The saturation field of the spin-3/2 Heisenberg chain with single-ion anisotropy

Each site n ∈ ℤ has a spin Sₙ of length 3/2 (ħ = 1), and

H = H₀ − h Sᶻ_total, with H₀ = Σₙ [Sₙ·Sₙ₊₁ + 2 (Sᶻₙ)²].

Bracket h_sat, the least h at which the polarized state is a ground state.

Bounds are rounded outwards (lower ones down, upper ones up), sometimes with a tiny safety margin.

The polarized state has ⟨H₀⟩ = 9/4 + 2 × 9/4 = 6.75 per site. A magnon (one spin lowered by a step) of momentum k costs h + T(k), with T(k) = −7 + 3 cos k.

With u = cos k, h + T = h + 3u − 7. This is h − 4 at k = 0 and h − 10 at k = π. Over all k, the largest root in h occurs at k = π. Below it a magnon lowers the energy, so h_sat ≥ h₁ = 10, where h + T = 3(u + 1).

For each spin let ν = s − Sᶻ and β = S⁺/√(2s). Then, summing the quadratic form over sites, H = const + β†(h + T)β + V, with

V = Σₙ [νₙνₙ₊₁ + (h − 1) νₙ(νₙ − 1)/3].

At h = 10, with |A|² = A†A, β†(h + T)β = Σₙ [(1/2) |S⁺ₙ + S⁺ₙ₊₁|²]. Every part is nonnegative at h₁, so h_sat = h₁ exactly.

For comparison, H is the sum of the translates of

K = S₁·S₂ + (Sᶻ₁)² + (Sᶻ₂)² − h[(1/2) (Sᶻ₁ + Sᶻ₂)],

whose polarized state lies below all its states with 1, 2, 3 and 4 magnons beyond h ≈ 10.00000, 8.000, 6.000 and 4.000 respectively (no larger number needs more than the highest of these), so h_sat ≤ 10.00001.

With coupling g on (Sᶻₙ)², and 2, 3 and 4 magnons kept within spans of only 32, 16 and 10 sites, which can understate or hide their binding:

g | h₁ | reached at | from 2 to 4 magnons | best upper bound on S₁…S₄
−2 | 2 | k = π | 3.1967 (N = 3) | 3.2127
0.5 | 7 | k = π | not needed | 7.0001
1 | 8 | k = π | not needed | 8.0001
3 | 12 | k = π | not needed | 12.0001
4 | 14 | k = π | not needed | 14.0001
6 | 18 | k = π | not needed | 18.0001